A Delsarte–Yudin test of the axes through an extended cyclic code of length 36 and dimension 8 over GF(2) as a ground state of 1/(r² + 1)² on ℝP³⁵

N = 128 undirected axes in ℝ³⁶ act as classical particles. Two at an angle θ have the distance r = sin θ. The energy E sums 1/(r² + 1)² over all 8128 pairs, and E₀ is its minimum. The candidate is the axes through the sequences of length 35 over GF(2) that obey the linear recurrence with characteristic polynomial z⁸ + z⁷ + z⁵ + z³ + z² + 1, each followed by its sum, with each symbol replaced by ±1 and the whole vector normalized.

Bounds are rounded outwards (lower ones down, upper ones up). Unlike other decimals, differences from a bound (also as percentages) use its printed value, and shares of the slack are rounded so that they add up.

Words that differ in w places have the inner product 1 − (1/18)w. The code is linear, and listing it gives each word's partners as 5 at w = 8, 10 at w = 14, 42 at w = 16, 140 at w = 18, 42 at w = 20, 10 at w = 22, 5 at w = 28, 1 at w = 36. Opposite points share an axis, so the counts at ± each inner product are added and halved.

With t = cos²θ, a pair has f(t) = 1/(2 − t)². The zonal polynomials of ℝP³⁵ are P₁ = (36t − 1)/35, P₂ = (1520t² − 228t + 3)/1295, P₃ = (4928t³ − 1680t² + 120t − 1)/3367, … Decimals are calculated from unrounded values, and then rounded.
t | partners n | f | P₁ | P₂ | P₃
0 | 70 | 1/4 | −1/35 | 3/1295 | −1/3367
1/81 | 42 | 6561/25921 | −1/63 | 547/1699299 | 3371/48361131
4/81 | 10 | 6561/24964 | 1/45 | −4267/1213785 | 0.00042247
25/81 | 5 | 6561/18769 | 13/45 | 72569/1213785 | 0.0062042
So E/N = ½ Σ n f = 16.25343. The candidate's structure factors S_k = 1 + Σ n P_k are S₁ = 0, S₂ = 116480/80919, S₃ = 1.0174, so it's a 1-design. Any configuration's S_k are sums of squares, and for h = Σ c_k P_k,
2E/N = 128c₀ − h(1) + Σ n (f − h) + Σ_(k≥1) c_k S_k.
A bound needs h ≤ f and c₁, c₂, … ≥ 0.

Interpolating f at its own 0, 1/81, 1/81, 4/81, 4/81, 25/81, 25/81 gives Newton coefficients 1/4, 26163/103684, 0.1906225, 0.1309859, 0.08420286, 0.06141132, 0.04318332, and h = 0.257394 + 0.2741616 P₁ + 0.2045595 P₂ + 0.1276206 P₃ + 0.07019334 P₄ + 0.03301057 P₅ + 0.009966922 P₆. It proves E₀/N ≥ 15.9847, and misses the candidate by (c₂S₂ + c₃S₃ + c₄S₄ + c₅S₅ + c₆S₆)/2 ≈ 0.269.

With S₁ = 0 the 127 partners have the mean t = 23/1143, so Jensen's inequality suggests a tangent nearby. At t = 1/30, f = 900/3481 and f′ = 54000/205379, so the tangent is h = 52800/205379 + (52500/205379) P₁. The slack f − h = (900/205379)(t − 1/30)²(179 − 60t)/(2 − t)² is nonnegative on [0, 1). Hence E₀/N ≥ (128c₀ − h(1))/2 = (128 × 52800/205379 − 105300/205379)/2, and
16.1971 ≤ E₀/N ≤ 16.2535.

These bounds differ by 0.0564, which is 62% of the 0.0911 saved over random positions. Of the slack, 13.5% comes from t = 0, 3.3% from t = 1/81, 0.5% from t = 4/81 and 82.7% from t = 25/81.